Bound states of a network with three attractive vertices and four leads

The wires are AB, AC, AD, CD, DG, EF, FI, GI, GJ, HJ of length 1; BC, BE, GH of length 2. Half-infinite leads start at D, G (two of them) and I. A continuous ψ has the energy ∫ψ′² + Σαψ(vertex)², with α = −1 at E and I; α = −1/2 at F; α = 0 at A, C, D and G; α = 1 at B and J; α = 3 at H. Count the levels λ = −κ² below the continuum, and bound them.

Bounds on λ and κ are rounded outwards (lower ones down, upper ones up), and for the supersolution κ coth κℓ is rounded down and κ/sinh κℓ up. Percentages and factors come from the printed bounds, and are rounded up.

For given vertex values, named after the vertices, the least energy is approached with ψ linear on the wires and nearly constant on the leads:

3A² + 3B² + 5C²/2 + 3D² + E²/2 + 3F²/2 + 7G²/2 + 9H²/2 + I² + 3J² − 2AB − 2AC − 2AD − BC − BE − 2CD − 2DG − 2EF − 2FI − GH − 2GI − 2GJ − 2HJ
= (1/2)(E − B − 2F)² − (1/2)(F + 2B + 2I)² + (9/2)(H − G/9 − 2J/9)² + (25/9)(J − 2G/5)² + 3(G − D/3 − I/3)² + (8/3)(I + 3B/4 − D/8)² + 3(A − B/3 − C/3 − D/3)² + (8/3)(B − 5C/16 − D/32)² + (61/32)(C − 87D/122)² + (161/122)D².

With one negative square, there is exactly one negative level.

Cutting every wire at its midpoint lowers all levels, and forcing ψ = 0 at a vertex's neighbours raises the lowest. Either way, each attractive vertex is left at the centre of a star, whose κ solves one equation.

vertex | cut star | pinned star
E | κ[tanh(κ/2) + tanh(κ)] = 1, κ ≤ 0.888 | unbound: Σ1/ℓ = 3/2 ≥ 1
F | κ[2 tanh(κ/2)] = 1/2, κ ≤ 0.723 | unbound: Σ1/ℓ = 2 ≥ 1/2
I | κ[1 + 2 tanh(κ/2)] = 1, κ ≤ 0.624 | unbound: Σ1/ℓ = 2 ≥ 1

So λ₁ ≥ −0.789. No pinned star binds, though the network does.

For given vertex values, the least energy plus κ²∫ψ² is a quadratic form. Its matrix Q has the diagonal α + κ×(leads) + Σκ coth κℓ and the off-diagonals −κ/sinh κℓ. At κ = 0.6, (κ coth κℓ, κ/sinh κℓ) is (1.117, 0.943) for ℓ = 1; (0.719, 0.398) for ℓ = 2. Rounded down and applied to (5, 8, 4, 4, 52, 42, 6, 2, 25, 3), Q gives

A: 3.351×5 − 0.943×(8 + 4 + 4) = 1.667
B: 3.555×8 − 0.943×5 − 0.398×(4 + 52) = 1.437
C: 2.953×4 − 0.943×(5 + 4) − 0.398×8 = 0.141
D: 3.951×4 − 0.943×(5 + 4 + 6) = 1.659
E: 0.836×52 − 0.398×8 − 0.943×42 = 0.682
F: 1.734×42 − 0.943×(52 + 25) = 0.217
G: 5.270×6 − 0.943×(4 + 25 + 3) − 0.398×2 = 0.648
H: 4.836×2 − 0.398×6 − 0.943×3 = 4.455
I: 1.834×25 − 0.943×(42 + 6) = 0.586
J: 3.234×3 − 0.943×(6 + 2) = 2.158

Such a positive vector with no negative row (a supersolution) makes Q positive semidefinite, so λ₁ ≥ −0.36. In general Q has one negative pivot for each level below −κ². Take the pivots from A to J.

At κ = 0.586 they are 3.34, 3.26, 2.53, 3.00, 0.768, 0.562, 4.92, 4.79, 0.018, 0.432, and at 0.585 the negative one is J's −3.5, so −0.3434 ≤ λ₁ ≤ −0.3422.

Against that upper bound, κ² of the deepest cut star overstates the binding energy by at most a factor of 2.4, and the supersolution, with κ set just above the numerical ground state's, overstates it by at most 5.3%.

With R the inverse of the zero-energy form's matrix, changing one α by −1/Rᵥᵥ makes that form singular, and a level passes through zero.

vertex | α | Rᵥᵥ | the count becomes
A | 0 | 129/161 | 2 for α < −161/129 ≈ −1.25
B | 1 | 153/322 | 2 for α < −169/153 ≈ −1.10
C | 0 | 293/322 | 2 for α < −322/293 ≈ −1.10
D | 0 | 122/161 | 2 for α < −161/122 ≈ −1.32
E | −1 | 61/322 | 2 for α < −383/61 ≈ −6.28
F | −1/2 | −2/7 | 0 for α ≥ 3
G | 0 | 153/322 | 2 for α < −322/153 ≈ −2.10
H | 3 | 417/1610 | 2 for α < −359/417 ≈ −0.861
I | −1 | 199/322 | 2 for α < −521/199 ≈ −2.62
J | 1 | 351/805 | 2 for α < −454/351 ≈ −1.29